Handy–Bessis bounds for the potential 2/r⁴ + 1/r³ + 0.25r² (five dimensions, ℓ = 1)

A particle in five dimensions has H = ½p² + V(r), with V = 2/r⁴ + 1/r³ + 0.25r² and ħ = m = 1. Its angular momentum is ℓ = 1. Bound the lowest level of this sector, E₀.

Bounds, including derived ones, are rounded outwards (lower ones down, upper ones up). Widths and widening factors come from the printed numbers, and keep two significant digits.

The reduced radial function u obeys −0.5u″ + Uu = Eu, with U = 2r⁻⁴ + r⁻³ + 3r⁻² + 0.25r², and vanishes at the origin faster than any power. The lowest state has no node, so μₜ = ∫rᵗu dr are the moments of a positive measure. For a test function h, (H − E)h = R with
  R = −0.5h″ + (0.25r² + 3r⁻² + r⁻³ + 2r⁻⁴ − E)h.
At E = E₀, ∫Ru dr = 0. Taking h = rᵗ for any integer t gives
  0.25μₜ₊₂ − Eμₜ − 0.5(t + 2)(t − 3)μₜ₋₂ + μₜ₋₃ + 2μₜ₋₄ = 0
With μ₀ = 1, in terms of E, μ₁, μ₋₁, μ₂, μ₋₂ and μ₃,
  μ₋₄ = (8E − 4Eμ₁ + 12μ₋₁ − 2μ₂ − 20μ₋₂ + μ₃)/16
  μ₋₅ = (−8E − 4μ₁ − 12Eμ₁ + 36μ₋₁ + 16Eμ₋₁ + 2μ₂ + 36μ₋₂ + 3μ₃)/32
  μ₋₃ = 0.5Eμ₁ − 1.5μ₋₁ − 0.5μ₋₂ − 0.125μ₃
  μ₋₆ = (−8 + 8E + 4μ₁ + 12Eμ₁ − 36μ₋₁ − 16Eμ₋₁ − 2μ₂ − 36μ₋₂ + 32Eμ₋₂ − 3μ₃)/64

Their Hankel matrix must be positive, also when weighted by r. Where that fails, some h has R > 0, which the integral above forbids at E₀. At E = 2.5,
  h = r³ − 11r² + 42r − 66.9 + 53r⁻¹ − 20r⁻² + 3r⁻³
  h″ = 6r − 22 + 106r⁻³ − 120r⁻⁴ + 36r⁻⁵
  R = 0.25r⁵ − 2.75r⁴ + 8r³ + 10.775r² − 91.75r + 141.25 − 14.75r⁻¹ − 130.7r⁻² + 115.6r⁻³ − 80.8r⁻⁴ + 77r⁻⁵ − 37r⁻⁶ + 6r⁻⁷
R is positive for r > 0, with minimum 0.062 at r ≈ 2.08. As h > 0 too, the local energy E + R/h exceeds E, and E₀ > 2.5 (Barta).
At E = 3.1,
  h = r⁴ − 18r³ + 123.6r² − 407r + 686.7 − 640r⁻¹ + 334r⁻² − 90r⁻³ + 10r⁻⁴
  h″ = 12r² − 108r + 247.2 − 1280r⁻³ + 2004r⁻⁴ − 1080r⁻⁵ + 200r⁻⁶
  R = 0.25r⁶ − 4.5r⁵ + 27.8r⁴ − 45.95r³ − 214.485r² + 1102.7r − 1814.07 + 828.1r⁻¹ + 867.4r⁻² − 1128.3r⁻³ + 702.4r⁻⁴ − 676r⁻⁵ + 508r⁻⁶ − 170r⁻⁷ + 20r⁻⁸
R is positive for r > 0, with minimum 0.13 at r ≈ 1.53. Here h changes sign at r ≈ 1.04 and 4.05. Kept only where h < 0, so that hR < 0, the test function is a trial state of energy below E, so E₀ < 3.1.
The table has the best bounds found as more moments are used, each with an exactly checked h. Diagonalization guides the search for E. The interval's width is relative to the first excitation energy in this sector, E₁ − E₀ ≈ 1.49.

moments | matrix size | E₀ | width | seconds
r⁻⁴ to r² | 4 | ≥ 1.98 | — | 0.03
r⁻⁵ to r³ | 5 | ≥ 1.98 | — | 0.04
r⁻⁶ to r⁴ | 6 | ≥ 2.23 | — | 0.05
r⁻⁷ to r⁵ | 7 | [2.57, 8.16] | 3.8 | 0.09
r⁻⁸ to r⁶ | 8 | [2.57, 3.01] | 0.30 | 0.08
r⁻⁹ to r⁷ | 9 | [2.66, 2.95] | 0.19 | 0.08
r⁻¹¹ to r⁹ | 11 | [2.753, 2.796] | 0.029 | 0.1
r⁻¹³ to r¹¹ | 13 | [2.7799, 2.791] | 0.0074 | 0.2
r⁻¹⁵ to r¹³ | 15 | [2.7819, 2.7835] | 0.0011 | 0.2
r⁻¹⁷ to r¹⁵ | 17 | [2.78246, 2.78273] | 1.8×10⁻⁴ | 0.4
r⁻²¹ to r¹⁹ | 21 | [2.7826687, 2.7826743] | 3.8×10⁻⁶ | 0.6

With moments from r⁻¹¹ to r⁹: leaving out the matrix weighted by r widens the interval to [2.13, 126.20], by a factor of 2900.

E₀ is concave in the coefficient of r² in V, with slope ⟨r²⟩. The same method gives E₀ ≥ 2.7227959 at 0.24 and E₀ ≥ 2.8414687 at 0.26. The chords to E₀ ≤ 2.7826743 at 0.25 put ⟨r²⟩ in [5.87, 5.99], and diagonalization gives 5.93.

Let E* be the lowest level for ℓ = 2. With test functions h,
  R = −0.5h″ + (0.25r² + 6r⁻² + r⁻³ + 2r⁻⁴ − E)h
  0.25μₜ₊₂ − Eμₜ − 0.5(t + 3)(t − 4)μₜ₋₂ + μₜ₋₃ + 2μₜ₋₄ = 0
  μ₋₄ = (8E − 4Eμ₁ + 24μ₋₁ − 2μ₂ − 44μ₋₂ + μ₃)/16
  μ₋₅ = (−8E − 4μ₁ − 36Eμ₁ + 216μ₋₁ + 16Eμ₋₁ + 2μ₂ + 84μ₋₂ + 9μ₃)/32
  μ₋₃ = 0.5Eμ₁ − 3μ₋₁ − 0.5μ₋₂ − 0.125μ₃
At E = 3.1,
  h = r³ − 12r² + 51.5r − 97.8 + 95.4r⁻¹ − 47r⁻² + 10r⁻³
  h″ = 6r − 24 + 190.8r⁻³ − 282r⁻⁴ + 120r⁻⁵
  R = 0.25r⁵ − 3r⁴ + 9.775r³ + 12.75r² − 132.8r + 232.43 + 5.76r⁻¹ − 413.6r⁻² + 451.2r⁻³ − 241.2r⁻⁴ + 143.8r⁻⁵ − 84r⁻⁶ + 20r⁻⁷
R is positive for r > 0, with minimum 0.017 at r ≈ 2.32. Also h > 0, so E* > 3.1.
Moments from r⁻²¹ to r¹⁹ put E* in [3.368325, 3.368339], and E* − E₀ in [0.5856507, 0.5856703].